An undecomino in the magnetic field B = 1.5

· ■ ■ ■ ·
■ ■ ■ ■ ■
■ ■ ■ · ·

These unit squares have the origin at the picture's lower left corner. Bound the lowest eigenvalue λ₁ of the continuum (−i∇ − A)², with curl A = B and hard walls.

Bounds, including that on |A|, are rounded outwards (lower ones down, upper ones up). Percentages come from the printed bounds.

The flux is 1.5×11/2π = 2.63 quanta. Take A = B(−0.7y + 1, 0.3x − 0.7).

hull corner | A/B | squared
(4, 3) | (−1.1, 0.5) | 1.46
(1, 3) | (−1.1, −0.4) | 1.37
(0, 2) | (−0.4, −0.7) | 0.65
(0, 0) | (1, −0.7) | 1.49
(3, 0) | (1, 0.2) | 1.04
(5, 1) | (0.3, 0.8) | 0.73
(5, 2) | (−0.4, 0.8) | 0.8

So |A| ≤ 1.23B, and by the triangle inequality no √λₙ moves faster than 1.23 per unit of B. If the bound so carried for level n exceeds Ritz value n − 1, Lehmann–Goerisch restores tight lower bounds below n. Each step thus spends at least one level. At B = 0, where Lehmann–Goerisch starts the chain from Liu's bound on a higher level, 2.3069 ≤ λ₁ ≤ 2.3072. Each row carries one bound to the next field, checks it against the Ritz value below it, and encloses λ₁ there.

at the old B | new B | carried bound | Ritz | λ₁
λ₁₆ ≥ 25.42 | 0.17 | (√25.42 − 0.2091)² ≥ 23.35 | λ₁₅ ≤ 23.13 | 2.310 to 2.312
λ₁₅ ≥ 22.97 | 0.3 | (√22.97 − 0.1599)² ≥ 21.46 | λ₁₄ ≤ 21.32 | 2.319 to 2.320
λ₁₄ ≥ 21.21 | 0.41 | (√21.21 − 0.1353)² ≥ 19.98 | λ₁₃ ≤ 19.83 | 2.329 to 2.331
λ₁₃ ≥ 19.77 | 0.47 | (√19.77 − 0.0738)² ≥ 19.11 | λ₁₂ ≤ 18.97 | 2.337 to 2.338
λ₁₁ ≥ 18.74 | 0.79 | (√18.74 − 0.3936)² ≥ 15.48 | λ₁₀ ≤ 15.36 | 2.391 to 2.392
λ₁₀ ≥ 15.28 | 0.82 | (√15.28 − 0.0369)² ≥ 14.99 | λ₉ ≤ 14.93 | 2.398 to 2.399
λ₉ ≥ 14.81 | 0.96 | (√14.81 − 0.1722)² ≥ 13.51 | λ₈ ≤ 13.46 | 2.431 to 2.432
λ₈ ≥ 13.41 | 1.1 | (√13.41 − 0.1722)² ≥ 12.17 | λ₇ ≤ 12.07 | 2.470 to 2.471
λ₇ ≥ 12.01 | 1.23 | (√12.01 − 0.1599)² ≥ 10.92 | λ₆ ≤ 10.84 | 2.510 to 2.511
λ₆ ≥ 10.77 | 1.35 | (√10.77 − 0.1476)² ≥ 9.823 | λ₅ ≤ 9.700 | 2.551 to 2.553
λ₅ ≥ 9.624 | 1.5 | (√9.624 − 0.1845)² ≥ 8.513 | λ₄ ≤ 7.629 | 2.60801 to 2.60832

After 11 steps with 1381 quintic functions (2.9 s), 2.60801 ≤ λ₁ ≤ 2.60832, a width of 0.10% of the magnetic shift, which is about 2.60832 − 2.3069 = 0.30142. Also 4.192 ≤ λ₂ ≤ 4.194 and 6.262 ≤ λ₃ ≤ 6.265. The Landau bound λ₁ ≥ B reaches 58% of λ₁, and the diamagnetic bound, which is the field-free 2.3069, reaches 88%. Uncertified, the field-free state has the position covariance C ≈ [0.402, 0.125; 0.125, 0.289], so its shift B² det C/tr C ≈ 0.327 in the best linear gauge is 1.08 times the true one.